# Decoupling the two spins with squares of Cholesky vectors: the π electrons of the molecule O=CS with its C–H4 bond stretched to 1.55 Å

The molecule CH₂OS (SMILES O=CS), with its C–H4 bond stretched from 1.10 to 1.55 Å. Bond lengths in Å: O–C 1.19. We keep 4 electrons in 3 localized RHF/def2-SVP orbitals, and freeze the other 28. Filled in the mean field: 1 = π(O–C), 2 = p(S). Empty: 3 = π*(O–C). The exchange integrals (pq|pq) listed below are rounded up, to keep the repulsion positive.

H = Σ h_pq E_pq + ½ Σ (pq|rs) (E_pq E_rs − δ_qr E_ps), where E_pq = a†_p↑ a_q↑ + a†_p↓ a_q↓. It is defined by these rounded integrals, in units of 5 millihartree, with h_pq = h_qp and (pq|rs) = (qp|rs) = (rs|pq). Any others are zero.
h11 = −325, h22 = −266, h33 = −242, h12 = −8, h13 = −7, h23 = 11
(11|11) = 121, (11|22) = 46, (11|33) = 103, (22|22) = 91, (22|33) = 55, (33|33) = 108
(12|12) = 2, (13|13) = 30, (23|23) = 6
(11|12) = −3, (11|13) = 20, (11|23) = −13, (22|12) = 1, (22|13) = −7, (22|23) = 9, (33|12) = 2, (33|13) = −3, (33|23) = −12
(12|13) = −6, (12|23) = −1

Proved bounds are rounded outwards, and the gaps between them come from the printed numbers. Means, estimates and other approximate numbers below are rounded one at a time, so a list of them can miss its exact total in the last digit, and one that shows as zero may just be small. The bounds and gains that are used to compare choices come from unrounded coefficients, so a proof with rounded ones can differ from them. Choices that are combined are tuned again together, so their gains do not simply add.

The aim is to bound the lowest energy E of 4 electrons from below. Every level has a state with two electrons of each spin. One spin then has 3 states, against 9 for both together. So the plan is to pay for the repulsion between opposite spins with squares, and to solve what is left for each spin exactly.

## A trial state

H is small enough to diagonalize numerically, so we use the ground state and its energy to choose a short trial state, allowing up to seven configurations and 26 determinants in all. For an upper bound, mix these configurations, where |↑2↓⟩ means a†_1↑ a†_2↑ a†_2↓ a†_3↓ acting on the vacuum, and so on:
φ1 = |220⟩
φ2 = |022⟩
φ3 = |↑2↓⟩ − |↓2↑⟩
φ4 = |202⟩
The determinant |220⟩ has the energy −2·325 − 2·266 + 121 + 91 + 4·46 − 2·2 = −790. By the Slater–Condon rules, the lower triangle of ⟨φi|H + 790|φj⟩ is
φ1: 0
φ2: 30, 181
φ3: 0, −46, 218
φ4: 6, 2, 2, 237
Take ψ = 50 φ1 − 8 φ2 − 2 φ3 − φ4. Then ⟨ψ|H + 790|ψ⟩ = −13339 and ⟨ψ|ψ⟩ = 2573, so E ≤ −790 − 13339/2573 ≤ −795.18.

## The repulsion between the spins

For one spin, let δn1 be the occupation of orbital 1 less its value in φ1, let T12 = a†_1 a_2 + a†_2 a_1, and so on, and let X_pq be δn_p for p = q and T_pq for p < q. Then
H = −304 + H↑ + H↓ + C, with C = Σ (pq|rs) X_pq↑ X_rs↓.
Here H↑ has all the terms that act only on up electrons, along with the mean field of the down electrons in φ1, and likewise H↓. Eliminate δn3, since the δn add up to zero, and factorize C by Cholesky's method, each time taking the largest remaining diagonal element among the T that excite φ1. With the vectors rounded, and their weights lowered to keep the rest positive,
C = 29.8 L1↑ L1↓ + 5.9 L2↑ L2↓ + C′
L1 = T13 + 0.77 δn1 − 0.13 δn2 − 0.2 T12
L2 = T23 − 0.17 δn1 + 3.5 δn2 − 0.17 T12
Exact elimination shows that the matrix of C′ is positive too, so C′ is a sum of more such terms.

## The plain squares

The square (L↑ + L↓)² shows that L↑ L↓ ≥ −½ L↑² − ½ L↓². Using this for every term cancels the repulsion within each spin too, and leaves each spin the one-electron operator
F = −261 − 67.5 δn1 − 41.5 δn2 + 2 δn3 − 11 T12 + 11 T13 + 7.5 T23
Its lowest eigenvalue, rounded down and checked in exact arithmetic, gives Onsager's bound, E ≥ −304 − 2·263.45 = −830.9, which is about 35.72 below the upper bound. In φ1, each T_ia from a filled to an empty orbital has ⟨T_ia²⟩ = 1, so these squares have the mean Σ (ia|ia) = 30 + 6 = 36.

## Squares that nearly vanish

Let A be the anti-Hermitian partner of L, with a†_i a_a − a†_a a_i in place of each such T_ia, and no other terms. Then L + A annihilates φ1. For any w > 0 and any y,
w |L↑ + y A↑ + L↓/4w|² = ½ L↑ L↓ + w |L↑ + y A↑|² + L↓²/16w,
where |B|² = B†B, and the same square with the spins exchanged pays for the other half. The plain square has w = ¼ and y = 0. With y near 1, a larger w lowers φ1 less, but lowers the state that L excites more. Suppose that L has the weight K, and that the state excited by its first T lies Δ above φ1 in F. If nothing else mattered, the best values would be w = √(Δ² + K²)/4K and y = Δ/√(Δ² + K²), and would raise the bound by K + Δ − √(Δ² + K²).

That estimate takes each vector alone, and ignores all other states and terms. The last column is what each really adds to those above it, with every w and y tuned (computed, not proved).

| vector | K | Δ | estimated w | estimated gain | computed gain |
| --- | --- | --- | --- | --- | --- |
| L1 | 29.8 | 69.5 | 0.6 | 23.68 | 22.83 |
| L2 | 5.9 | 43.5 | 1.9 | 5.50 | 6.63 |

Treat L1 and L2, and keep the plain squares for the rest. Each spin is then left with the matrix F − Σ K (w |L + y A|² + L²/16w − ½ L²). Rounding can spoil the best w and y, so for a proof we tune them three times, with different safety margins, and keep the best rounded set.
Tuning gives (w, y) = (0.46, 1.02) for L1 and (w, y) = (0.5, 0.88) for L2. With one spin's occupations written in a row, the diagonal elements of its matrix are then about
110: −248.0, 101: −234.9, 011: −238.4
Its lowest eigenvector has a weight of about 0.95 on the mean field, and its lowest eigenvalue is at least −248.74. So E ≥ −304 − 2·248.74 = −801.48.

The lower bound is at most 6.30 below the upper bound. Evaluating each nonnegative part in ψ shows where that slack lies.

| part | slack |
| --- | --- |
| the squares for L1 | 2.74 |
| the squares for L2 | 1.36 |
| the plain squares for the rest of C | 0.53 |
| each spin's matrix, above its lowest eigenvalue | 1.67 |

## Recentring

Each spin can now move away from the mean field without paying for the repulsion between the two spins' displacements. To make it pay, measure each X from a new centre x. Then
C = Σ (pq|rs) [(X↑ − x)_pq (X↓ − x)_rs + x_pq (X↑ + X↓ − x)_rs].
Treat the first term as before, with the same A, and give each spin its own linear term and half of the constant. The best centres are the means of the X in the lowest state, or mixture of states, that results.

In the present eigenvector, the largest means are about −0.05 for δn2, 0.05 for δn3 and −0.44 for T23. A numerical search leads to the centres −0.05 for δn1, −0.02 for δn2, 0.07 for δn3, 0.06 for T12, −0.01 for T13 and −0.03 for T23.
Tuning gives (w, y) = (0.56, 0.88) for L1 and (w, y) = (0.49, 1.04) for L2. With one spin's occupations written in a row, the diagonal elements of its matrix are then about
110: −247.7, 101: −231.5, 011: −238.8
Its lowest eigenvector has a weight of about 1.00 on the mean field, and its lowest eigenvalue is at least −247.69. So E ≥ −304 − 2·247.69 = −799.38.

The lower bound is at most 4.20 below the upper bound. Evaluating each nonnegative part in ψ shows where that slack lies.

| part | slack |
| --- | --- |
| the squares for L1 | 1.69 |
| the squares for L2 | 1.47 |
| the plain squares for the rest of C | 0.55 |
| each spin's matrix, above its lowest eigenvalue | 0.49 |

## Result

So −799.38 ≤ E ≤ −795.18 is proved for this Hamiltonian. The window is 4.20 wide (about 21 millihartree), against the 5.18 by which the upper bound lies below the mean-field determinant. Diagonalizing in floating point gives E ≈ −795.24, which isn't part of the proof.

# The same method for one N–N σ bond and two lone pairs of nitrosamine with its H4–N1–N2–O dihedral at 60°

Nitrosamine (H₂N₂O, SMILES NN=O, with its heavy atoms numbered from the left), turned about its N1–N2 bond so that the dihedral H4–N1–N2–O is 60° (from 0°). Bond lengths in Å: N1–N2 1.31. We keep 6 electrons in 4 localized RHF/cc-pVDZ orbitals, and freeze the other 18. Filled in the mean field: 1 = σ(N1–N2), 2 = sp(N2), 3 = p(N1). Empty: 4 = σ*(N1–N2). The exchange integrals (pq|pq) listed below are rounded up, to keep the repulsion positive.

H = Σ h_pq E_pq + ½ Σ (pq|rs) (E_pq E_rs − δ_qr E_ps), where E_pq = a†_p↑ a_q↑ + a†_p↓ a_q↓. It is defined by these rounded integrals, in units of 10 millihartree, with h_pq = h_qp and (pq|rs) = (qp|rs) = (rs|pq). Any others are zero.
h11 = −401, h22 = −314, h33 = −283, h44 = −275, h12 = −21, h13 = −1, h14 = 6, h23 = −9, h24 = 15, h34 = −1
(11|11) = 85, (11|22) = 52, (11|33) = 56, (11|44) = 75, (22|22) = 81, (22|33) = 33, (22|44) = 55, (33|33) = 63, (33|44) = 54, (44|44) = 73
(12|12) = 3, (13|13) = 5, (14|14) = 19, (23|23) = 1, (24|24) = 4, (34|34) = 3
(11|12) = 2, (11|14) = −1, (11|23) = 1, (11|24) = −5, (22|12) = 2, (22|13) = 1, (22|14) = −14, (22|24) = 2, (33|14) = 11, (33|23) = 1, (33|24) = −4, (44|12) = 1, (44|14) = −2, (44|23) = 1, (44|24) = −4
(12|13) = 1, (12|14) = −2, (12|24) = −2, (13|34) = 3, (14|24) = −1

The aim is to bound the lowest energy E of 6 electrons from below. Every level has a state with three electrons of each spin. One spin then has 4 states, against 16 for both together.

## A trial state

H is small enough to diagonalize numerically, so we use the ground state and its energy to choose a short trial state, allowing up to seven configurations and 26 determinants in all. For an upper bound, mix these configurations, where |↑↓22⟩ means a†_1↑ a†_2↓ a†_3↑ a†_3↓ a†_4↑ a†_4↓ acting on the vacuum, and so on:
φ1 = |2220⟩
φ2 = |0222⟩
φ3 = |2022⟩
φ4 = |↑↓22⟩ − |↓↑22⟩
φ5 = |↑22↓⟩ − |↓22↑⟩
φ6 = |2202⟩
φ7 = |2↑2↓⟩ − |2↓2↑⟩
The determinant |2220⟩ has the energy −2·401 − 2·314 − 2·283 + 85 + 81 + 63 + 4·52 + 4·56 + 4·33 − 2·3 − 2·5 − 2·1 = −1221. By the Slater–Condon rules, the lower triangle of ⟨φi|H + 1221|φj⟩ is
φ1: 0
φ2: 19, 246
φ3: 4, 3, 210
φ4: 2, −32, −32, 400
φ5: −4, −6, 4, −8, 276
φ6: 3, 5, 1, 0, −6, 156
φ7: 2, 4, −10, −24, 28, 0, 174
Take ψ = 100 φ1 − 8 φ2 − 2 φ3 − φ4 + φ5 − 2 φ6 − φ7. Then ⟨ψ|H + 1221|ψ⟩ = −17078 and ⟨ψ|ψ⟩ = 10078, so E ≤ −1221 − 17078/10078 ≤ −1222.69.

## The repulsion between the spins

For one spin, let δn1 be the occupation of orbital 1 less its value in φ1, let T12 = a†_1 a_2 + a†_2 a_1, and so on, and let X_pq be δn_p for p = q and T_pq for p < q. Then
H = −511 + H↑ + H↓ + C, with C = Σ (pq|rs) X_pq↑ X_rs↓.
Eliminate δn4, since the δn add up to zero, and factorize C by Cholesky's method, each time taking the largest remaining diagonal element among the T that excite φ1. With the vectors rounded, and their weights lowered to keep the rest positive,
C = 18.9 L1↑ L1↓ + 3.9 L2↑ L2↓ + 2.9 L3↑ L3↓ + C′
L1 = T14 + 0.05 δn1 − 0.63 δn2 + 0.68 δn3 − 0.11 T12 − 0.05 T24
L2 = T24 − 0.24 δn1 + 1.37 δn2 + 0.16 δn3 − 0.53 T12 − 0.01 T14
L3 = T34 + T13
Exact elimination shows that the matrix of C′ is positive too, so C′ is a sum of more such terms.

## The plain squares

The square (L↑ + L↓)² shows that L↑ L↓ ≥ −½ L↑² − ½ L↓². Using this for every term cancels the repulsion within each spin too, and leaves each spin the one-electron operator
F = −368 − 71 δn1 − 26.5 δn2 − 15 δn3 + 43.5 δn4 − 14.5 T12 + T13 − T14 − 6 T23 + 3 T24 − T34
Its lowest eigenvalue, rounded down and checked in exact arithmetic, gives Onsager's bound, E ≥ −511 − 2·368.19 = −1247.38, which is about 24.69 below the upper bound. In φ1, each T_ia from a filled to an empty orbital has ⟨T_ia²⟩ = 1, so these squares have the mean Σ (ia|ia) = 19 + 4 + 3 = 26.

## Squares that nearly vanish

The last column is what each really adds to those above it, with every w and y tuned (computed, not proved).

| vector | K | Δ | estimated w | estimated gain | computed gain |
| --- | --- | --- | --- | --- | --- |
| L1 | 18.9 | 114.5 | 1.5 | 17.35 | 16.11 |
| L2 | 3.9 | 70 | 4.5 | 3.79 | 4.43 |
| L3 | 2.9 | 58.5 | 5.0 | 2.83 | 2.02 |

Treat L1, L2 and L3, and keep the plain squares for the rest.
Tuning gives (w, y) = (1.09, 0.96) for L1, (w, y) = (1.33, 1.17) for L2 and (w, y) = (1.5, 0.89) for L3. With one spin's occupations written in a row, the diagonal elements of its matrix are then about
1110: −356.8, 1101: −332.5, 1011: −333.2, 0111: −328.6
Its lowest eigenvector has a weight of about 0.98 on the mean field, and its lowest eigenvalue is at least −356.91. So E ≥ −511 − 2·356.91 = −1224.82.

The lower bound is at most 2.13 below the upper bound.

| part | slack |
| --- | --- |
| the squares for L1 | 0.27 |
| the squares for L2 | 0.54 |
| the squares for L3 | 0.29 |
| the plain squares for the rest of C | 0.40 |
| each spin's matrix, above its lowest eigenvalue | 0.62 |
| rounding of the total and of the rows above | 0.01 |

## Recentring

Each spin can now move away from the mean field without paying for the repulsion between the two spins' displacements. To make it pay, measure each X from a new centre x.

In the present eigenvector, the largest means are about 0.20 for T14, −0.19 for T24 and 0.14 for T34. A numerical search leads to the centres −0.01 for δn1, −0.01 for δn2, 0.02 for δn4, 0.01 for T12, −0.01 for T13, 0.03 for T14, 0.01 for T23, −0.04 for T24 and 0.06 for T34.
Tuning gives (w, y) = (1.22, 0.98) for L1, (w, y) = (1.28, 0.98) for L2 and (w, y) = (1.92, 1.02) for L3. With one spin's occupations written in a row, the diagonal elements of its matrix are then about
1110: −356.5, 1101: −343.5, 1011: −325.9, 0111: −341.3
Its lowest eigenvector has a weight of about 0.96 on the mean field, and its lowest eigenvalue is at least −356.51. So E ≥ −511 − 2·356.51 = −1224.02.

The lower bound is at most 1.33 below the upper bound.

| part | slack |
| --- | --- |
| the squares for L1 | 0.15 |
| the squares for L2 | 0.34 |
| the squares for L3 | 0.22 |
| the plain squares for the rest of C | 0.41 |
| each spin's matrix, above its lowest eigenvalue | 0.21 |

## Result

So −1224.02 ≤ E ≤ −1222.69 is proved for this Hamiltonian. The window is 1.33 wide (about 13 millihartree), against the 1.69 by which the upper bound lies below the mean-field determinant. Diagonalizing in floating point gives E ≈ −1222.74, which isn't part of the proof.

# The same method for one N–N σ bond and two lone pairs of nitrosamine with its H4–N1–N2–O dihedral at 180°

Nitrosamine (H₂N₂O, SMILES NN=O, with its heavy atoms numbered from the left), turned about its N1–N2 bond so that the dihedral H4–N1–N2–O is 180° (from 0°). Bond lengths in Å: N1–N2 1.31. We keep 6 electrons in 4 localized RHF/cc-pVDZ orbitals, and freeze the other 18. Filled in the mean field: 1 = σ(N1–N2), 2 = sp(N2), 3 = p(N1). Empty: 4 = σ*(N1–N2). The exchange integrals (pq|pq) listed below are rounded up, to keep the repulsion positive.

H = Σ h_pq E_pq + ½ Σ (pq|rs) (E_pq E_rs − δ_qr E_ps), where E_pq = a†_p↑ a_q↑ + a†_p↓ a_q↓. It is defined by these rounded integrals, in units of 10 millihartree, with h_pq = h_qp and (pq|rs) = (qp|rs) = (rs|pq). Any others are zero.
h11 = −403, h22 = −318, h33 = −289, h44 = −277, h12 = −21, h14 = 9, h24 = 15
(11|11) = 84, (11|22) = 52, (11|33) = 57, (11|44) = 75, (22|22) = 81, (22|33) = 35, (22|44) = 55, (33|33) = 60, (33|44) = 54, (44|44) = 73
(12|12) = 3, (13|13) = 6, (14|14) = 19, (23|23) = 1, (24|24) = 5, (34|34) = 3
(11|12) = 2, (11|24) = −5, (22|12) = 2, (22|14) = −14, (22|24) = 1, (33|14) = 9, (33|24) = −4, (44|12) = 1, (44|14) = −2, (44|24) = −3
(12|14) = −2, (12|24) = −2, (13|34) = 2, (14|24) = −1, (23|34) = −1

The aim is to bound the lowest energy E of 6 electrons from below. Every level has a state with three electrons of each spin. One spin then has 4 states, against 16 for both together.

## A trial state

H is small enough to diagonalize numerically, so we use the ground state and its energy to choose a short trial state, allowing up to seven configurations and 26 determinants in all. For an upper bound, mix these configurations, where |↑↓22⟩ means a†_1↑ a†_2↓ a†_3↑ a†_3↓ a†_4↑ a†_4↓ acting on the vacuum, and so on:
φ1 = |2220⟩
φ2 = |0222⟩
φ3 = |2022⟩
φ4 = |↑↓22⟩ − |↓↑22⟩
φ5 = |2202⟩
The determinant |2220⟩ has the energy −2·403 − 2·318 − 2·289 + 84 + 81 + 60 + 4·52 + 4·57 + 4·35 − 2·3 − 2·6 − 2·1 = −1239. By the Slater–Condon rules, the lower triangle of ⟨φi|H + 1239|φj⟩ is
φ1: 0
φ2: 19, 243
φ3: 5, 3, 206
φ4: 2, −32, −32, 394
φ5: 3, 6, 1, 0, 155
Take ψ = 100 φ1 − 8 φ2 − 2 φ3 − φ4 − 2 φ5. Then ⟨ψ|H + 1239|ψ⟩ = −16954 and ⟨ψ|ψ⟩ = 10074, so E ≤ −1239 − 16954/10074 ≤ −1240.68.

## The repulsion between the spins

For one spin, let δn1 be the occupation of orbital 1 less its value in φ1, let T12 = a†_1 a_2 + a†_2 a_1, and so on, and let X_pq be δn_p for p = q and T_pq for p < q. Then
H = −513 + H↑ + H↓ + C, with C = Σ (pq|rs) X_pq↑ X_rs↓.
Eliminate δn4, since the δn add up to zero, and factorize C by Cholesky's method, each time taking the largest remaining diagonal element among the T that excite φ1. With the vectors rounded, and their weights lowered to keep the rest positive,
C = 18.8 L1↑ L1↓ + 4.9 L2↑ L2↓ + 2.9 L3↑ L3↓ + C′
L1 = T14 + 0.11 δn1 − 0.63 δn2 + 0.58 δn3 − 0.11 T12 − 0.05 T24
L2 = T24 − 0.38 δn1 + 0.69 δn2 − 0.09 δn3 − 0.42 T12 − 0.01 T14
L3 = T34 + 0.67 T13 − 0.33 T23
Exact elimination shows that the matrix of C′ is positive too, so C′ is a sum of more such terms.

## The plain squares

The square (L↑ + L↓)² shows that L↑ L↓ ≥ −½ L↑² − ½ L↓². Using this for every term cancels the repulsion within each spin too, and leaves each spin the one-electron operator
F = −376.5 − 73 δn1 − 27 δn2 − 20 δn3 + 41 δn4 − 14.5 T12 + 1.5 T24
Its lowest eigenvalue, rounded down and checked in exact arithmetic, gives Onsager's bound, E ≥ −513 − 2·376.54 = −1266.08, which is about 25.40 below the upper bound. In φ1, each T_ia from a filled to an empty orbital has ⟨T_ia²⟩ = 1, so these squares have the mean Σ (ia|ia) = 19 + 5 + 3 = 27.

## Squares that nearly vanish

The last column is what each really adds to those above it, with every w and y tuned (computed, not proved).

| vector | K | Δ | estimated w | estimated gain | computed gain |
| --- | --- | --- | --- | --- | --- |
| L1 | 18.8 | 114 | 1.5 | 17.26 | 16.52 |
| L2 | 4.9 | 68 | 3.5 | 4.72 | 4.90 |
| L3 | 2.9 | 61 | 5.3 | 2.83 | 2.26 |

Treat L1, L2 and L3, and keep the plain squares for the rest.
Tuning gives (w, y) = (1.15, 0.96) for L1, (w, y) = (1.24, 1.09) for L2 and (w, y) = (3.8, 0.9) for L3. With one spin's occupations written in a row, the diagonal elements of its matrix are then about
1110: −364.7, 1101: −363.7, 1011: −342.0, 0111: −343.1
Its lowest eigenvector has a weight of about 0.99 on the mean field, and its lowest eigenvalue is at least −364.71. So E ≥ −513 − 2·364.71 = −1242.42.

The lower bound is at most 1.74 below the upper bound.

| part | slack |
| --- | --- |
| the squares for L1 | 0.20 |
| the squares for L2 | 0.46 |
| the squares for L3 | 0.31 |
| the plain squares for the rest of C | 0.50 |
| each spin's matrix, above its lowest eigenvalue | 0.26 |
| rounding of the total and of the rows above | 0.01 |

## Recentring

Each spin can now move away from the mean field without paying for the repulsion between the two spins' displacements. To make it pay, measure each X from a new centre x.

In the present eigenvector, the largest means are about 0.01 for δn4, 0.10 for T14 and −0.12 for T24. A numerical search leads to the centres −0.01 for δn1, −0.01 for δn2, 0.02 for δn4, 0.02 for T12, 0.01 for T14 and −0.03 for T24.
Tuning gives (w, y) = (1.2, 0.98) for L1, (w, y) = (1.32, 1) for L2 and (w, y) = (2.6, 0.99) for L3. With one spin's occupations written in a row, the diagonal elements of its matrix are then about
1110: −364.5, 1101: −352.7, 1011: −339.9, 0111: −347.4
Its lowest eigenvector has a weight of about 1.00 on the mean field, and its lowest eigenvalue is at least −364.5. So E ≥ −513 − 2·364.5 = −1242.

The lower bound is at most 1.32 below the upper bound.

| part | slack |
| --- | --- |
| the squares for L1 | 0.15 |
| the squares for L2 | 0.37 |
| the squares for L3 | 0.11 |
| the plain squares for the rest of C | 0.50 |
| each spin's matrix, above its lowest eigenvalue | 0.19 |

## Result

So −1242.00 ≤ E ≤ −1240.68 is proved for this Hamiltonian. The window is 1.32 wide (about 13 millihartree), against the 1.68 by which the upper bound lies below the mean-field determinant. Diagonalizing in floating point gives E ≈ −1240.73, which isn't part of the proof.